Exact dimer ground states of a spin-(½, ½, 2) chain with one dimer and a lone spin per cell

Each cell n ∈ ℤ has spins aₙ, bₙ and cₙ of lengths ½, ½ and 2 (ħ = 1), in that order. With Tₙ = aₙ + bₙ,

H = D + λV, D = Σₙ 0.5 Tₙ², V = Σₙ [bₙ·Tₙ₊₁ − cₙ·Tₙ₊₁ + cₙ·Tₙ].

Singlets on these dimers have energy 0. Bracket the range −λ₋ ≤ λ ≤ λ₊ in which no state is lower.

Bounds are rounded outwards (lower ones down, upper ones up), but values after ≈ are rounded to the nearest. Percentages come from the printed bounds.

If C is a spin, or a sum of spins, outside a dimer of total spin T, and has length at most ℓ, then −r T²/2 ≤ C·T ≤ ℓ T²/2, with r = 1 for ℓ = ½ and ℓ + 1 otherwise, the triplet being the worst case. H ≥ 0 as long as each dimer's term in D pays for its terms in λV.

For λ > 0, the terms of V, grouped by dimer, obey (bₙ₋₁ + cₙ)·Tₙ − cₙ₋₁·Tₙ ≥ −(7/2 + 2) Tₙ²/2, so λ₊ ≥ 2/11. H is also the sum of the translates of

0.5 T₂² + λ[b₁·T₂ − c₁·T₂ + c₂·T₂],

which on b₁…c₂ first turns negative at |λ| = 0.1849 for total spin ½, 0.1953 for 3/2, 0.2174 for 5/2 and 0.2671 for 7/2 (and no sooner for any other), so λ₊ ≥ 0.184.

Any state with ⟨λV⟩ < 0 wins once |λ| > ⟨D⟩/|⟨V⟩|. Trial states that gained little or nothing are left out. As a product state that repeats every two cells, couple c₁ + a₂ (spin 5/2) with b₁ to total spin 2, pointing down, so that ⟨b₁·c₁⟩ = −7/5, ⟨b₁·a₂⟩ = −7/20, ⟨cᶻ₁⟩ = −28/15, ⟨aᶻ₂⟩ = −7/15 and ⟨bᶻ₁⟩ = 1/3; likewise c₂ + a₃ with b₂, pointing up. Per cell this has ⟨D⟩ = 163/180 and ⟨V⟩ = −3919/900, so λ₊ ≤ 815/3919 ≈ 0.2080. The best state of a finite run, with singlets and unpolarized lone spins elsewhere, gives λ₊ ≤ 0.2050 on a₁…c₂ (total spin 1), 0.2025 on c₁…c₃ (2) and 0.2012 on a₁…c₃ (2). Matrix-product states of bond dimension χ give λ₊ ≤ 0.9895/4.9888 ≤ 0.1984 (χ = 4), 0.9767/4.9656 ≤ 0.1967 (χ = 8), 0.9631/4.9104 ≤ 0.1962 (χ = 16) and 0.9620/4.9086 ≤ 0.196 (χ = 32). Sharing each term among its copies in a cluster, equally or optimally, gives these lower bounds on λ₊:

best cluster tried of each length | equal shares | optimized | short of 0.196 by | time
b₁…c₂ | 0.184 | 0.184 | 6.1% | 0.03 s
b₁…a₃ | 0.184 | 0.184 | 6.1% | 0.03 s
c₁…c₃ | 0.1892 | 0.1901 | 3.0% | 0.1 s
b₁…c₃ | 0.184 | 0.1916 | 2.2% | 0.5 s
c₁…b₄ | 0.154 | 0.1920 | 2.0% | 3 s

So 0.192 ≤ λ₊ ≤ 0.196. The lower bound comes from the row c₁…b₄, and the upper from the state with χ = 32, by separate certificates that are not printed.

For λ < 0, the terms of −V, grouped by dimer, obey cₙ₋₁·Tₙ − (bₙ₋₁ + cₙ)·Tₙ ≥ −(3 + 5/2) Tₙ²/2, so λ₋ ≥ 2/11.

As a product state that repeats every two cells, couple a₁ with b₁ to a singlet, so that ⟨a₁·b₁⟩ = −3/4; couple c₁ with a₂ to total spin 3/2, pointing up, so that ⟨c₁·a₂⟩ = −3/2, ⟨cᶻ₁⟩ = 9/5 and ⟨aᶻ₂⟩ = −3/10; point b₂, c₂ down. Per cell this has ⟨D⟩ = 9/20 and ⟨V⟩ = 2, so λ₋ ≤ 9/40 ≈ 0.2250. Finite runs give λ₋ ≤ 0.2086 on c₁…c₂ (total spin 1), 0.2059 on a₁…c₂ (1), 0.2049 on c₁…c₃ (2) and 0.2048 on a₁…c₃ (2). Clusters give these lower bounds on λ₋:

best cluster tried of each length | equal shares | optimized | short of 0.2048 by | time
a₁…b₂ | 0.162 | 0.1960 | 4.3% | 0.03 s
c₁…b₃ | 0.148 | 0.2033 | 0.73% | 0.04 s
c₁…c₃ | 0.1971 | 0.2036 | 0.59% | 0.1 s
c₁…a₄ | 0.1971 | 0.2036 | 0.59% | 0.5 s
c₁…b₄ | 0.169 | 0.2040 | 0.39% | 3 s

So 0.204 ≤ λ₋ ≤ 0.2048. The lower bound comes from the row c₁…b₄, and the upper from the finite run a₁…c₃, by separate certificates that are not printed.